Two-electron density-matrix bounds for NaO, (3e, 4o)

The bond length is set to 2.02 Å. H is the Coulomb Hamiltonian of 3 electrons in the 4 natural orbitals of a ²B₁ CASSCF/def2-TZVP solution, with 8 inner orbitals (6 a₁, 1 b₁, 1 b₂) kept full. This finite model is defined by its integrals in double precision, and its lower bounds say nothing about the continuum.

Orbitals (C2v labels; outer means beyond the valence shells):
1 (b₂), 2 (b₁): O 2pπ
3 (b₂), 4 (b₁): outer O pπ

The determinant Φ with occupations |2100⟩ and unpaired spins up lies at −236.6935 hartree. E is H's lowest doublet eigenvalue, in millihartree (mEh) from there, and −E will be called the correlation energy. How closely does each positivity condition bound E, and what does it forbid?

Energy bounds are rounded outwards (lower ones down, upper ones up). The gaps and percentages that follow come from the printed numbers, and are rounded up where marked ≤ and down where marked ≥.

⟨H⟩ is linear in the one- and two-electron density matrices (the moments), so its minimum under conditions that every state obeys is a lower bound, here certified in interval arithmetic. The minimizing moments are called the optimum. With annihilators a, occupations n = a†a and their total N, ⟨B†B⟩ ≥ 0 for any linear combination B of monomials aa (D), a†a† (Q) or a†a (G). For aaa (T1) or a†aa (T2), the three-electron terms cancel in ⟨B†B + BB†⟩ ≥ 0. With S_z = S = 1/2, the sum rules are ⟨X(N↑ − 2)⟩ = ⟨X(N↓ − 1)⟩ = ⟨XS₊⟩ = 0 for X = 1 or a†a. They fix 1 ↑↑, 2 ↑↓ and 0 ↓↓ electron pairs, and 1, 6 and 3 hole pairs. The 110 distinct moments fill blocks of these sizes.
operators | A₁ | A₂ | B₁ | B₂
D, Q, ΔS_z = 0 | 8 | 8 | 0 | 0
D, Q, ΔS_z = ±1 | 2 | 4 | 0 | 0
G, ΔS_z = 0 | 16 | 16 | 0 | 0
G, ΔS_z = ±1 | 8 | 8 | 0 | 0
T1, ΔS_z = ±1/2 | 0 | 0 | 12 | 12
T1, ΔS_z = ±3/2 | 0 | 0 | 2 | 2
T2, ΔS_z = ±1/2 | 0 | 0 | 44 | 44
T2, ΔS_z = ±3/2 | 0 | 0 | 12 | 12

H couples Φ by V = 163 mEh to a function with occupations |0120⟩ that lies Δ = 1697 above it, so those two alone reach about Δ/2 − √(V² + Δ²/4) = −16. Full CI (10 ²B₁ functions) gives a state Ψ with the leading weights |2100⟩ 0.985, |0120⟩ 0.0075, |1011⟩ 0.0063, |1110⟩ 0.00061 and occupations 1.978, 0.994, 0.022, 0.007. Ψ proves E ≤ −28.6474 and is numerically exact, so a lower bound's gap to that is its own slack. Among cheaper upper bounds, CISD (9 functions) gives −28.583, with excitations counted by orbital occupations.

In the ladder, Pauli caps each spin orbital at one electron. An eigenvalue is the least value of a condition's mean square over B with coefficients of norm 1, and the last column has those below −10⁻⁵ of the next two conditions, at each optimum.
conditions | E ≥ | gap | gap over −E | seconds | eigenvalues
D | −86.5 | 57.8526 | 202% | 0.01 | Q −0.47, G −0.77
D+Pauli | −86.5 | 57.8526 | 202% | 0.01 | Q −0.47, G −0.77
DQ | −60.1 | 31.4526 | 110% | 0.01 | G −0.056, T1 −0.056
DG | −28.927 | 0.2796 | 0.98% | 0.02 | T1 −0.00034
DQG | −28.927 | 0.2796 | 0.98% | 0.03 | T1 −0.00034, T2 −0.00038
DQG+T1 | −28.7425 | 0.0951 | 0.33% | 0.04 | T2 −0.00025
DQG+T2 | −28.6475 | 0.0001 | ≤ 0.00035% | 0.09 | –
DQG+T1+T2 | −28.6475 | 0.0001 | ≤ 0.00035% | 0.1 | –

The D+Pauli optimum violates Q, for example on orbital 1 [O 2pπ]. For B = a†₁↑a†₁↓, B†B = (1−n₁↑)(1−n₁↓) = 1 − n₁↑ − n₁↓ + n₁↑n₁↓ has the mean 0.008 in Ψ, but −0.472 in that optimum. In all, Q closes 46% of the D+Pauli gap. Imposing this inequality alone gives E ≥ −85.2, or 4.9% of the gain from Q.

The DQ optimum violates G, for example on orbitals 1, 2 [O 2pπ] and 3, 4 [outer O pπ]. Take B₁ = a†₄↑a₂↑, B₂ = a†₃↓a₁↓ and B₃ = a†₁↑a₃↑.
rounded mean of | Ψ | DQ
B₁†B₁ = n₂↑(1−n₄↑) = n₂↑ − n₂↑n₄↑ | 0.993 | 0.979
B₂†B₂ = n₁↓(1−n₃↓) = n₁↓ − n₁↓n₃↓ | 0.988 | 0.944
B₃†B₃ = (1−n₁↑)n₃↑ = n₃↑ − n₁↑n₃↑ | 0.010 | 0.021
B₁†B₂ = a†₂↑a₄↑a†₃↓a₁↓ = −a†₂↑a†₃↓a₄↑a₁↓ | −0.004 | 0.000
B₁†B₃ = a†₂↑a₄↑a†₁↑a₃↑ = a†₁↑a†₂↑a₄↑a₃↑ | 0.050 | 0.145
B₂†B₃ = a†₁↓a₃↓a†₁↑a₃↑ = a†₁↑a†₁↓a₃↓a₃↑ | −0.086 | −0.139
For B = B₁ − B₂ − 5B₃, the last column gives ⟨B†B⟩ = 0.979 + 0.944 + 25×0.021 − 2×0.000 − 10×0.145 − 10×0.139 = −0.392, against 0.879 in Ψ. In all, G closes 99.1% of the DQ gap. Imposing this 3×3 block alone gives E ≥ −54.2, or 19% of the gain from G.

Q adds next to nothing to DG.

The DQG optimum violates T1, for example on orbitals 1, 2 [O 2pπ] and 3, 4 [outer O pπ]. Take B₁ = a₄↑a₃↓a₃↑, B₂ = a₃↑a₂↑a₁↓ and B₃ = a₃↓a₂↑a₁↑ (braces are anticommutators).
rounded mean of | Ψ | DQG
{B₁†, B₁} = n₃↑n₃↓n₄↑ + (1−n₃↑)(1−n₃↓)(1−n₄↑) = 1 − n₃↑ − n₃↓ − n₄↑ + n₃↑n₃↓ + n₃↑n₄↑ + n₃↓n₄↑ | 0.98539 | 0.98512
{B₂†, B₂} = n₁↓n₂↑n₃↑ + (1−n₁↓)(1−n₂↑)(1−n₃↑) | 0.00374 | 0.00382
{B₃†, B₃} = n₁↑n₂↑n₃↓ + (1−n₁↑)(1−n₂↑)(1−n₃↓) | 0.00261 | 0.00269
{B₁†, B₂} = [n₃↑ + (1−n₃↑)]a†₃↓a†₄↑a₂↑a₁↓ = a†₃↓a†₄↑a₂↑a₁↓ | 0.05995 | 0.06020
{B₁†, B₃} = −[n₃↓ + (1−n₃↓)]a†₃↑a†₄↑a₂↑a₁↑ = −a†₃↑a†₄↑a₂↑a₁↑ | −0.04958 | −0.05125
{B₂†, B₃} = [n₂↑ + (1−n₂↑)]a†₁↓a†₃↑a₃↓a₁↑ = a†₁↓a†₃↑a₃↓a₁↑ | −0.00292 | −0.00294
For B = B₁ − 7B₂ + 10B₃, the last column gives ⟨B†B + BB†⟩ = 0.98512 + 49×0.00382 + 100×0.00269 − 14×0.06020 − 20×0.05125 + 140×0.00294 = −0.01490, against 0.00755 in Ψ. In all, T1 closes 66% of the DQG gap. Imposing this 3×3 block alone gives E ≥ −28.912, or 8.1% of the gain from T1.

T2 closes 99.96% of the DQG gap. Its eigenvalue −0.00038 at that optimum belongs to B = 0.55 a†₃↑a₃↓a₁↑ + 0.41 a†₄↑a₃↓a₂↑ + 0.35 a†₁↑a₂↓a₂↑ − 0.31 a†₄↑a₃↑a₂↓ + 0.25 a†₃↑a₄↑a₂↓ + …

T2 closes 99.9% of the DQG+T1 gap. Its eigenvalue −0.00025 at that optimum belongs to B = 0.48 a†₃↑a₄↑a₁↑ − 0.41 n₃↓a₂↑ − 0.37 n₄↓a₂↑ − 0.32 n₄↑a₂↑ + 0.31 n₁↓a₂↑ + …

The optima's moments, here and above, are uncertified. In this selection, n with no arrow counts both spins, and S is an orbital's spin.
rounded mean of | Ψ | DQG+T1+T2 | DQG+T1 | DQG | DQ
n₁ | 1.978 | 1.978 | 1.963 | 1.965 | 1.923
n₂ | 0.994 | 0.994 | 1.008 | 1.006 | 1.013
n₃ | 0.022 | 0.022 | 0.022 | 0.022 | 0.042
n₄ | 0.007 | 0.007 | 0.007 | 0.007 | 0.022
a†₃↑a†₃↓a₁↓a₁↑ | −0.086 | −0.086 | −0.085 | −0.086 | −0.139
a†₄↑a†₄↓a₁↓a₁↑ | −0.008 | −0.008 | −0.008 | −0.010 | −0.009
S₁·S₃ | −0.004 | −0.004 | −0.004 | −0.004 | 0.000

So −28.6475 ≤ E ≤ −28.6474. CISD provably holds at least 28.583/28.927 ≥ 98.8% of the correlation energy by DQG, and 28.583/28.6475 ≥ 99.7% by DQG+T1+T2.